34 particles with the Coulomb repulsion 1/r in a periodic 3D cell

34 identical classical particles lie in a periodic cell of volume 34, which is the primitive cell of an fcc lattice. They and their images interact by v(r) = 1/r, in a uniform neutralizing background. Enclose e₀, the least value of the energy per particle e.

Bounds are rounded outwards (lower ones down, upper ones up) after allowing for numerical error, which can move even a round value. Gaps come from the printed bounds.

The edges are 3.636, 3.636, 3.636, and the wave exp(2πik·x) with indices (n₁ n₂ n₃) has k² = q/26.446, where q = 3n₁² + 3n₂² + 3n₃² − 2n₁n₂ − 2n₁n₃ − 2n₂n₃. Take Ewald's split v = s + w with s = erfc(√π r)/r, and let a hat denote the Fourier transform. Then e = b + ½ Σ s(r) + ½ Σ m ŵ(k). The first sum is over a particle's partners and images, averaged over particles, and the second over k ≠ 0, with m = |Σ exp(2πik·x)|²/1156. The constant is b = [−ŝ(0) − w(0)]/2 = −1.5. Both sums are nonnegative, so e₀ ≥ −1.5001.

A Bravais lattice fits if its reciprocal basis has integer indices with determinant ±34. The best found are:
basis | q | first three r (partners) | ½ Σ s | ½ Σ m ŵ | e, at most
(3 2 0) (1 3 3) (3 −1 1) | 27, 27, 35 | 1.02 (2), 1.053 (2), 1.111 (2) | 0.03065 | 0.03500 | −1.4343
(1 0 3) (3 −1 1) (1 4 1) | 24, 35, 36 | 0.998 (2), 1.07 (2), 1.085 (2) | 0.0314 | 0.0363 | −1.4323
(1 3 0) (4 2 2) (2 3 4) | 24, 32, 35 | 1.003 (2), 1.053 (2), 1.096 (2) | 0.0320 | 0.0370 | −1.4310
(2 −1 2) (2 3 0) (1 −1 −3) | 27, 27, 35 | 0.932 (2), 1.085 (2), 1.157 (2) | 0.03510 | 0.03734 | −1.4275
The best of 304 numerical descents is lower by 0.0050. A particle's nearest partners average 0.18 at 0.95, 0.059 at 0.99, 0.12 at 1.02, 2.47 at 1.03–1.07, 3.65 at 1.09–1.12 and 1.06 at 1.13–1.15, and its verified energy gives e₀ ≤ −1.4393.

Following Delsarte and Yudin, move a function g(x) = Σ g_k cos(2πk·x)/34 from the first sum to the second. Both stay nonnegative if g lies below s summed over images and g_k ≥ −ŵ(k), and the bound rises by [g₀ − g(0)]/2. Linear programs find g, and Taylor bounds on boxes prove the inequality. Gaps are relative to the 0.0607 between b and the upper bound. Unused waves have g_k = 0, so their ½ Σ m ŵ is dropped, which is listed for the best trial on the same scale. The relaxed (dual) optimum can give an unused wave an impossible m ≤ −0.002, and the first with k² < 5.5 is named.
q up to | waves | lower bound | gap | dropped | violated | seconds
8 | 26 | −1.4965 | 94% | 52% | m(2 2 1) = −0.092 | 0.2
19 | 88 | −1.4829 | 72% | 51% | m(3 2 1) = −0.26 | 0.2
32 | 180 | −1.4760 | 60% | 18% | m(4 4 3) = −0.051 | 0.6
64 | 536 | −1.4481 | 14% | under 0.1% | m(5 5 3) = −0.33 | 1.6
96 | 964 | −1.4472 | 13% | under 0.1% | m(6 6 5) = −0.057 | 5.1
128 | 1470 | −1.4471 | 13% | under 0.1% | m(7 6 2) = −0.057 | 8.2
So −1.4471 ≤ e₀ ≤ −1.4393.

Some waves of the best certificate, with m averaged over those related by symmetry (uncertified; 0 means zero within the solvers' tolerance):
indices | number | q | k | ŵ | ŵ + g_k | m, relaxed | m, trial
(1 1 1) | 8 | 3 | 0.337 | 1.96 | 1.96 | 0 | 1×10⁻⁵
(1 1 0) | 6 | 4 | 0.389 | 1.31 | 1.30 | 0 | 4×10⁻⁷
(2 1 1) | 12 | 8 | 0.550 | 0.407 | 0.385 | 0 | 0.0001
(2 2 1) | 24 | 11 | 0.645 | 0.207 | 0.183 | 0 | 6×10⁻⁵
(2 2 2) | 8 | 12 | 0.674 | 0.169 | 0.144 | 0 | 0.0001
(2 2 0) | 6 | 16 | 0.778 | 0.0786 | 0.0557 | 0 | 7×10⁻⁵
(3 2 2) | 24 | 19 | 0.848 | 0.0464 | 0.0261 | 0 | 0.0011
(3 2 1) | 24 | 20 | 0.870 | 0.0391 | 0.0191 | 0 | 0.0019
(3 3 2) | 24 | 24 | 0.953 | 0.0203 | 0.0054 | 0 | 0.013
(3 3 1) | 24 | 27 | 1.010 | 0.0126 | 0.0016 | 0 | 0.0097
(3 3 3) | 8 | 27 | 1.010 | 0.0126 | 0.0023 | 0 | 0.0061
(4 2 2) | 12 | 32 | 1.100 | 0.00588 | 0 | 0.27 | 0.41
(4 3 2) | 48 | 35 | 1.150 | 0.00376 | 0 | 0.18 | 0.088
(3 3 0) | 6 | 36 | 1.167 | 0.00325 | 0 | 0.17 | 0.032
(4 3 3) | 24 | 36 | 1.167 | 0.00325 | 0 | 0.0047 | 0.038
(4 3 1) | 24 | 40 | 1.230 | 0.00182 | 0 | 0.0032 | 0.021
(4 4 3) | 24 | 43 | 1.275 | 0.00118 | 0.00049 | 0 | 0.0081
(4 4 2) | 24 | 44 | 1.290 | 0.00103 | 0.00029 | 0 | 0.0093
Over all waves, and from unrounded values, the trial's ½ Σ (ŵ + g_k) m is 46% of the gap, with 11% from (3 3 2), and its pairs' s − g is the rest.

The infinite bcc crystal has e = −1.4442. That lies within the enclosure, so no frustration is proved.